The order of the low levels of LiH₃⁴⁺ (tall pyramid, R = 1.5 bohr)

Two electrons move in the continuum around fixed nuclei: H(1), H(2) and H(3) form an equilateral triangle of side R, and Li is 3R/2 from each of them, where R = 1.5. In atomic units Ĥ = h₁ + h₂ + 1/r₁₂, with h = −∇²/2 − 3/r_Li − 1/r_H(1) − 1/r_H(2) − 1/r_H(3). Energies omit the nuclear repulsion, 3·1/1.5 + 3·3/2.25 = 6. The point group is C3v, with Li at (0, 0, 1.04), H(1) at (0.87, 0, −1.04), H(2) at (−0.43, 0.75, −1.04) and H(3) at (−0.43, −0.75, −1.04). Levels are numbered 1¹A₁, 2¹A₁, … in each sector. How much of their order can be proved?

Bounds are rounded outwards (lower ones down, upper ones up). Gaps come from the printed numbers.

The states of h below −0.91 are counted by the eigenvalues above 1 of its Birman–Schwinger kernel. Expanding that in 2024 Sturmians, with a bound on the rest, shows that eigenvalue number 28 is at most 0.955, so there are only 27: 10×a₁ + 8×e + a₂. Gaussian orbitals |i⟩ approximate those, and 2×e + 2×a₁ more allow for correlation. Bounds on their residuals prove h ≥ Σ eᵢ|i⟩⟨i| − 0.91(1 − P), where P projects on all 33. These are the main ones used below, with their radius about the centre of charge, their mean inverse distance from each kind of centre (which shows where they sit) and their e:

orbital | √⟨r²⟩ | ⟨1/r_Li⟩ | ⟨1/r_H(1)⟩ | e
1a₁ | 1.16 | 2.99 | 0.45 | −5.845
2a₁ | 1.38 | 0.60 | 0.95 | −3.483
1e | 1.68 | 0.63 | 0.66 | −2.581
3a₁ | 1.75 | 0.76 | 0.66 | −2.244
4a₁ | 2.4 | 0.80 | 0.35 | −2.094
2e | 2.0 | 0.66 | 0.60 | −2.030
5a₁ | 2.8 | 0.43 | 0.47 | −1.652
3e | 2.5 | 0.43 | 0.46 | −1.586
4e | 3.3 | 0.38 | 0.36 | −1.359

Without repulsion a configuration has its bare energy, the sum of its e. A state with an electron outside P is only known to lie above −5.845 − 0.91 = −6.755, a ceiling on every bound from these orbitals. Bazley's projection restores part of the repulsion: by Cauchy–Schwarz, 1/r₁₂ is at least the operator that is (Q r₁₂ Q)⁻¹ on a set Q of configurations and 0 elsewhere, so that replacement lowers every level. Here Q holds all 1089 products, and the true Ĥ in the same space gives upper bounds (20 s). Each gap is relative to the level's distance below the one-electron ion at −5.843.

level | leading configuration (uncertified) | its bare energy | lower | upper | gap
1¹A₁ | (1a₁)² 95% | −5.845 − 5.845 = −11.690 | −10.139 | −9.972 | 4.0%
1³A₁ | 1a₁ 2a₁ 98% | −5.845 − 3.483 = −9.328 | −8.814 | −8.805 | 0.30%
2¹A₁ | 1a₁ 2a₁ 95% | −5.845 − 3.483 = −9.328 | −8.773 | −8.748 | 0.86%
1³E | 1a₁ 1e 93% | −5.845 − 2.581 = −8.426 | −7.895 | −7.881 | 0.69%
1¹E | 1a₁ 1e 90% | −5.845 − 2.581 = −8.426 | −7.879 | −7.861 | 0.89%
2³A₁ | 1a₁ 3a₁ 89% | −5.845 − 2.244 = −8.089 | −7.531 | −7.509 | 1.3%
3¹A₁ | 1a₁ 3a₁ 84% | −5.845 − 2.244 = −8.089 | −7.463 | −7.405 | 3.7%
3³A₁ | 1a₁ 4a₁ 85% | −5.845 − 2.094 = −7.939 | −7.361 | −7.343 | 1.2%
4¹A₁ | 1a₁ 4a₁ 73% | −5.845 − 2.094 = −7.939 | −7.318 | −7.286 | 2.2%
2³E | 1a₁ 2e 89% | −5.845 − 2.030 = −7.875 | −7.305 | −7.280 | 1.7%
2¹E | 1a₁ 2e 82% | −5.845 − 2.030 = −7.875 | −7.264 | −7.221 | 3.1%
4³A₁ | 1a₁ 5a₁ 86% | −5.845 − 1.652 = −7.497 | −7.108 | −7.086 | 1.8%
5¹A₁ | 1a₁ 5a₁ 72% | −5.845 − 1.652 = −7.497 | −7.087 | −7.052 | 2.9%
3³E | 1a₁ 3e 95% | −5.845 − 1.586 = −7.431 | −7.037 | −7.018 | 1.6%
3¹E | 1a₁ 3e 94% | −5.845 − 1.586 = −7.431 | −7.036 | −7.016 | 1.7%
4³E | 1a₁ 4e 91% | −5.845 − 1.359 = −7.204 | −6.877 | −6.846 | 3.1%
4¹E | 1a₁ 4e 86% | −5.845 − 1.359 = −7.204 | −6.872 | −6.837 | 3.5%

The same calculation puts every other level at −6.801 or above, so exactly 5·1 + 4·2 + 4·3 + 4·6 = 49 states lie lower, counting each level's spin and spatial degeneracy. The proved order is 1¹A₁ < 1³A₁ < 2¹A₁ < 1³E < 1¹E < 2³A₁ < 3¹A₁ < 3³A₁ < {4¹A₁, 2³E} < 2¹E < {4³A₁, 5¹A₁} < {3³E, 3¹E} < {4³E, 4¹E}, with overlapping enclosures in braces.

Separate Temple–Lehmann bounds with correlated Gaussians narrow 1¹A₁ to [−9.9863782, −9.9863289], 1³A₁ to [−8.8067323, −8.8067180] and 1³E to [−7.883690, −7.883433].

Where one configuration makes up at least half of both a triplet and a singlet of the same symmetry, the best of these enclosures test Hund's rule. The means are those of the pure configuration in each spin:

configuration | levels | ⟨r₁₂⟩ | ⟨1/r₁₂⟩ | singlet − triplet | lower level
1a₁ 2a₁ | 1³A₁, 2¹A₁ | 2.08, 2.04 | 0.541, 0.607 | [0.0337180, 0.0587323] | triplet
1a₁ 1e | 1³E, 1¹E | 1.98, 1.92 | 0.596, 0.657 | [0.004433, 0.022690] | triplet
1a₁ 3a₁ | 2³A₁, 3¹A₁ | 2.09, 2.02 | 0.622, 0.757 | [0.046, 0.126] | triplet
1a₁ 4a₁ | 3³A₁, 4¹A₁ | 1.86, 1.81 | 0.640, 0.771 | [0.025, 0.075] | triplet
1a₁ 2e | 2³E, 2¹E | 2.09, 2.03 | 0.600, 0.682 | [0.016, 0.084] | triplet
1a₁ 5a₁ | 4³A₁, 5¹A₁ | 2.95, 2.94 | 0.408, 0.428 | [−0.001, 0.056] | undecided
1a₁ 3e | 3³E, 3¹E | 2.62, 2.62 | 0.433, 0.438 | [−0.018, 0.021] | undecided
1a₁ 4e | 4³E, 4¹E | 3.29, 3.28 | 0.369, 0.387 | [−0.026, 0.040] | undecided